Adsorbed layer on the centred rectangular lattice, with V₁, V₂, V₃ and V₅

The infinite centred rectangular lattice consists of the integer points (x, y) with x + y even, with metric R² = x² + 2y². Each site has an occupation n = 0 or 1, and H = Σ V nᵢnⱼ, counting each pair once, with couplings labelled by symmetry class. The particles model adatoms on the long-bridge sites of a bcc(110) face, ignoring any lower symmetry of the substrate.

class | R² | example | pairs per site
1 | 3 | (0,0) to (1,1) | 2
2 | 4 | (0,0) to (2,0) | 1
3 | 8 | (0,0) to (0,2) | 1
5 | 12 | (0,0) to (2,2) | 2

Bound the least energy per site E₀ at each coverage θ from 0 to 1/2, for (V₁, V₂, V₃, V₅) = (8, 5, 3, 1), (20, 4, 1, 4), (4, 2, 1, 1), (6, 1, 3, 1), (12, 10, 3, −6), (20, 4, 5, 10), (10, 3, 8, 9), (20, 10, 5, 18) and (20, 8, 6, 9).

With spatial averages θ = ⟨n⟩ and P = ⟨nᵢnⱼ⟩, the energy per site is E = 2V₁P₁ + V₂P₂ + V₃P₃ + 2V₅P₅. An inequality that holds in every state of a small cluster can be averaged over all the cluster's symmetry images. That makes it a linear constraint on these moments in any configuration, periodic or not. Below, a, b, c, … are the values on a cluster's sites, in order, and brackets give the classes of their pairs. Coexisting domains of two structures attain the chord between their points (θ, E). Kanamori's method proves a chord to be E₀ by writing E minus the chord as a sum of nonnegative terms.

For (8, 5, 3, 1), E = 16P₁ + 5P₂ + 3P₃ + 2P₅. A search of periodic cells suggests these structures, with moments (θ, P₁, P₂, P₃, P₅):
I: the empty lattice; (0, 0, 0, 0, 0); E = 0
II: particles only where 2x + y ≡ 0 mod 5 (5-site cell); (1/5, 0, 0, 0, 0); E = 0
III: particles only where 3x − y ≡ 0 mod 8 (4-site cell); (1/4, 0, 0, 0, 1/8); E = 1/4
IV: particles only where x ≡ 0 mod 3 (3-site cell); (1/3, 0, 0, 1/3, 0); E = 1
V: particles only where 3x − y ≡ 0, 2 mod 8 (4-site cell); (1/2, 1/8, 1/4, 1/4, 1/4); E = 9/2

Chord I–II is exact, as E = 16P₁ + 5P₂ + 3P₃ + 2P₅ ≥ 0.
On the 5-site cluster a (0,0), b (2,0), c (1,1), d (0,2), e (2,2) [ac, bc, cd, ce in class 1; ab, de in 2; ad, be in 3; ae, bd in 5], the integer N = a+b+c+d+e has ⟨N⟩ = 5θ and ⟨N²⟩ = 5θ + 8P₁ + 4P₂ + 4P₃ + 4P₅, so (N−1)(N−2) ≥ 0 gives L₁ = 1 − 5θ + 4P₁ + 2P₂ + 2P₃ + 2P₅ ≥ 0.
Chord II–III is exact, as E − (5θ − 1) = L₁ + 12P₁ + 3P₂ + P₃ ≥ 0.
On the rhombus a (1,−1), b (0,0), c (2,0), d (1,1) [ab, ac, bd, cd in 1; bc in 2; ad in 3], N = a+b+c+d has ⟨N⟩ = 4θ and ⟨N²⟩ = 4θ + 8P₁ + 2P₂ + 2P₃, so (N−1)(N−2) ≥ 0 gives L₂ = 1 − 4θ + 4P₁ + P₂ + P₃ ≥ 0.
Chord III–IV is exact, as E − (9θ − 2) = L₁ + L₂ + 8P₁ + 2P₂ ≥ 0.
On (0,0), (2,0), (1,1) [ac, bc in 1; ab in 2], (a+b+c−1)(a+b+c−2) ≥ 0 gives L₃ = 1 − 3θ + 2P₁ + P₂ ≥ 0.
On the sites of L₁, N = a+b+2c+d+e has ⟨N⟩ = 6θ and ⟨N²⟩ = 8θ + 16P₁ + 4P₂ + 4P₃ + 4P₅, so (N−2)(N−3) ≥ 0 gives L₄ = 3 − 11θ + 8P₁ + 2P₂ + 2P₃ + 2P₅ ≥ 0.
Chord IV–V is exact, as E − (21θ − 6) = L₂ + 2L₃ + L₄ ≥ 0.

So at chemical potential μ the ground state has θ = 1/5 for 0 < μ < 5, θ = 1/4 for 5 < μ < 9 and θ = 1/3 for 9 < μ < 21. A linear program at fixed θ also bounds E₀, starting from the range that the one-site moment leaves each term alone (Fréchet's inequalities). The table gives its bound at the θ of II, III, IV and V as larger clusters are admitted, and the worst gap there, relative to the 2 by which V beats a random arrangement with the same θ, which has E = 13/2.

θ | 1/5 | 1/4 | 1/3 | 1/2 | gap
each term alone (Fréchet) | 0 | 0 | 0 | 0 | 225%
plus L on ≤ 3 sites | 0 | 0 | 0 | 5/2 | 100%
plus L on ≤ 4 sites | 0 | 0 | 1 | 4 | 25%
plus L on ≤ 5 sites | 0 | 1/4 | 1 | 9/2 | 0

For (20, 4, 1, 4), E = 40P₁ + 4P₂ + P₃ + 8P₅. The candidates are:
I: θ = 0, E = 0
II: θ = 1/5, E = 0
IV: θ = 1/3, E = 1/3
VI: particles only where x ≡ 0 mod 2 (2-site cell); (1/2, 0, 1/2, 1/2, 1/2); E = 13/2

Chord I–II is exact, as E = 40P₁ + 4P₂ + P₃ + 8P₅ ≥ 0.
Chord II–IV is exact, as E − ((5/2)θ − 1/2) = (1/2)L₁ + 38P₁ + 3P₂ + 7P₅ ≥ 0.
On (0,0), (1,1), (2,2) [ab, bc in 1; ac in 5], (a+b+c−1)(a+b+c−2) ≥ 0 gives L₅ = 1 − 3θ + 2P₁ + P₅ ≥ 0.
Chord IV–VI is exact, as E − (37θ − 12) = L₂ + 3L₃ + 8L₅ + 14P₁ ≥ 0.
So θ = 1/5 for 0 < μ < 5/2 and θ = 1/3 for 5/2 < μ < 37. At θ = 1/2 the linear program's bound, with Fréchet's inequalities always kept, drops from 13/2 to 25/4 without L₂ and 9/2 without L₅. No other single L matters there.

For (4, 2, 1, 1), E = 8P₁ + 2P₂ + P₃ + 2P₅. The candidates are:
I: θ = 0, E = 0
II: θ = 1/5, E = 0
IV: θ = 1/3, E = 1/3
V: θ = 1/2, E = 9/4

Chord I–II is exact, as E = 8P₁ + 2P₂ + P₃ + 2P₅ ≥ 0.
Chord II–IV is exact, as E − ((5/2)θ − 1/2) = (1/2)L₁ + 6P₁ + P₂ + P₅ ≥ 0.
Chord IV–V is exact, as E − ((23/2)θ − 7/2) = L₃ + (1/2)L₄ + L₅ ≥ 0.
So θ = 1/5 for 0 < μ < 5/2 and θ = 1/3 for 5/2 < μ < 23/2.

For (6, 1, 3, 1), E = 12P₁ + P₂ + 3P₃ + 2P₅. The candidates are:
I: θ = 0, E = 0
II: θ = 1/5, E = 0
VII: particles only where y ≡ 0 mod 3 (3-site cell); (1/3, 0, 1/3, 0, 0); E = 1/3
VI: θ = 1/2, E = 3

Chord I–II is exact, as E = 12P₁ + P₂ + 3P₃ + 2P₅ ≥ 0.
Chord II–VII is exact, as E − ((5/2)θ − 1/2) = (1/2)L₁ + 10P₁ + 2P₃ + P₅ ≥ 0.
On (0,0), (1,1), (0,2) [ab, bc in 1; ac in 3], (a+b+c−1)(a+b+c−2) ≥ 0 gives L₆ = 1 − 3θ + 2P₁ + P₃ ≥ 0.
Chord VII–VI is exact, as E − (16θ − 5) = L₂ + 2L₅ + 2L₆ ≥ 0.
So θ = 1/5 for 0 < μ < 5/2 and θ = 1/3 for 5/2 < μ < 16.

For (12, 10, 3, −6), E = 24P₁ + 10P₂ + 3P₃ − 12P₅. The candidates are:
I: θ = 0, E = 0
VIII: particles only at (0,0), with periods (2,2), (2,−2) (4-site cell); (1/4, 0, 0, 0, 1/4); E = −3
IX: particles only where x − y ≡ 0 mod 4 (2-site cell); (1/2, 1/4, 0, 0, 1/2); E = 0

On (0,0), (2,2) [in class 5], L₇ = ⟨b(1−a)⟩ = θ − P₅ ≥ 0.
Chord I–VIII is exact, as E + 12θ = 12L₇ + 24P₁ + 10P₂ + 3P₃ ≥ 0.
On (0,0), (2,0), (0,2) [ab in 2; ac in 3; bc in 5], (a+b−c)(a+b−c−1) ≥ 0 gives L₈ = θ + P₂ − P₃ − P₅ ≥ 0.
Chord VIII–IX is exact, as E − (12θ − 6) = 6L₂ + 9L₇ + 3L₈ + P₂ ≥ 0.
So θ = 1/4 for −12 < μ < 12.

For (20, 4, 5, 10), E = 40P₁ + 4P₂ + 5P₃ + 20P₅. The candidates are:
I: θ = 0, E = 0
II: θ = 1/5, E = 0
VII: θ = 1/3, E = 4/3
X: particles only where 7x − y ≡ 0, 2, 6, 10, 20, 24 mod 28 (14-site cell); (3/7, 1/7, 2/7, 1/14, 0); E = 101/14
XI: particles only where y ≡ 0, 1 mod 4 (4-site cell); (1/2, 1/4, 1/2, 0, 0); E = 12

Chord I–II is exact, as E = 40P₁ + 4P₂ + 5P₃ + 20P₅ ≥ 0.
Chord II–VII is exact, as E − (10θ − 2) = 2L₁ + 32P₁ + P₃ + 16P₅ ≥ 0.
On a (1,−1), b (0,0), c (2,0), d (−1,1), e (1,1), f (0,2), g (2,2), add these lines, whose means follow the arrows:
  g − 2(a + b + c + d + e + f) → −11θ
  ab + ac + bd + be + ce + df + ef → 7P₁
  bc + de → 2P₂
  ae + bf → 2P₃
  2ad + cf → 3P₅
  cd − dg → 0, in a further class 4, with R² = 11
  af − ag → 0, in a further class 7, with R² = 19
Over 2⁷ states the least sum is −3, so L₉ = 3 − 11θ + 7P₁ + 2P₂ + 2P₃ + 3P₅ ≥ 0.
On a (0,−2), b (1,−1), c (0,0), d (2,0), e (−1,1), f (1,1), g (0,2), k (1,3), add:
  −(a + k) − 2(b + c + d + e + f + g) → −14θ
  ab + bc + bd + ce + df + eg + fg + gk → 8P₁
  cd + ef → 2P₂
  ac + bf + cg + fk → 4P₃
  ad + be + dg + ek → 4P₅
Over 2⁸ states the least sum is −4, so L₁₀ = 2 − 7θ + 4P₁ + P₂ + 2P₃ + 2P₅ ≥ 0.
Chord VII–X is exact, as E − ((247/4)θ − 77/4) = (51/4)L₅ + (3/2)L₉ + L₁₀ + (3/4)P₅ ≥ 0.
On the sites of L₁, N = a+b+c+d+e has ⟨N⟩ = 5θ and ⟨N²⟩ = 5θ + 8P₁ + 4P₂ + 4P₃ + 4P₅, so (N−2)(N−3) ≥ 0 gives L₁₁ = 3 − 10θ + 4P₁ + 2P₂ + 2P₃ + 2P₅ ≥ 0.
Chord X–XI is exact, as E − (67θ − 43/2) = 15L₅ + L₁₀ + (3/2)L₁₁ ≥ 0.
So θ = 1/5 for 0 < μ < 10, θ = 1/3 for 10 < μ < 247/4 and θ = 3/7 for 247/4 < μ < 67.

For (10, 3, 8, 9), E = 20P₁ + 3P₂ + 8P₃ + 18P₅. The candidates are:
I: θ = 0, E = 0
II: θ = 1/5, E = 0
VII: θ = 1/3, E = 1
XI: θ = 1/2, E = 13/2

Chord I–II is exact, as E = 20P₁ + 3P₂ + 8P₃ + 18P₅ ≥ 0.
Chord II–VII is exact, as E − ((15/2)θ − 3/2) = (3/2)L₁ + 14P₁ + 5P₃ + 15P₅ ≥ 0.
Chord VII–XI is exact, as E − (33θ − 10) = 4L₅ + 3L₁₀ + 2P₃ + 8P₅ ≥ 0.
So θ = 1/5 for 0 < μ < 15/2 and θ = 1/3 for 15/2 < μ < 33. At θ = 1/2 the linear program's bound drops from 13/2 to 37/6 without L₅. No other single L matters there.

For (20, 10, 5, 18), E = 40P₁ + 10P₂ + 5P₃ + 36P₅. The candidates are:
I: θ = 0, E = 0
II: θ = 1/5, E = 0
IV: θ = 1/3, E = 5/3
XII: particles only where x ≡ 0, 1 mod 4 (4-site cell); (1/2, 1/4, 0, 1/2, 0); E = 25/2

Chord I–II is exact, as E = 40P₁ + 10P₂ + 5P₃ + 36P₅ ≥ 0.
Chord II–IV is exact, as E − ((25/2)θ − 5/2) = (5/2)L₁ + 30P₁ + 5P₂ + 31P₅ ≥ 0.
On a (−1,−1), b (−2,0), c (0,0), d (2,0), e (1,1), f (0,2), add:
  −(a + b + d + e + f) − 2c → −7θ
  ab + ac + ce + de → 4P₁
  bc + cd → 2P₂
  cf → P₃
  ae + bf + df → 3P₅
Over 2⁶ states the least sum is −2, so L₁₂ = 2 − 7θ + 4P₁ + 2P₂ + P₃ + 3P₅ ≥ 0.
Chord IV–XII is exact, as E − (65θ − 20) = 10L₅ + 5L₁₂ + 11P₅ ≥ 0.
So θ = 1/5 for 0 < μ < 25/2 and θ = 1/3 for 25/2 < μ < 65. At θ = 1/2 the linear program's bound drops from 25/2 to 145/14 without L₅. No other single L matters there.

For (20, 8, 6, 9), E = 40P₁ + 8P₂ + 6P₃ + 18P₅. The candidates are:
I: θ = 0, E = 0
II: θ = 1/5, E = 0
IV: θ = 1/3, E = 2
XIII: particles only where x + 7y ≡ 0, 2, 6, 10, 20, 24 mod 28 (14-site cell); (3/7, 1/7, 1/14, 2/7, 0); E = 8
V: θ = 1/2, E = 13

Chord I–II is exact, as E = 40P₁ + 8P₂ + 6P₃ + 18P₅ ≥ 0.
Chord II–IV is exact, as E − (15θ − 3) = 3L₁ + 28P₁ + 2P₂ + 12P₅ ≥ 0.
On a cluster of 18 sites, optimized weights (not listed), checked on all 2¹⁸ states, give L₁₃ = 26 − 89θ + 54P₁ + 18P₂ + 11P₃ + 20P₅ ≥ 0.
Chord IV–XIII is exact, as E − (63θ − 19) = (99/13)L₅ + (20/13)L₉ + (5/13)L₁₂ + (3/13)L₁₃ ≥ 0.
Chord XIII–V is not proved: E − (70θ − 309/14) = L₃ + (75/7)L₅ + (31/14)L₁₁ + (1/7)L₁₃ ≥ 0 falls 1/14 short, at moments (13/28, 13/112, 9/56, 15/56, 9/56) for which no structure was found.
So θ = 1/5 for 0 < μ < 15 and θ = 1/3 for 15 < μ < 63. This leaves out the structures next to an unproved chord.

The searches whose results were kept took 1 s.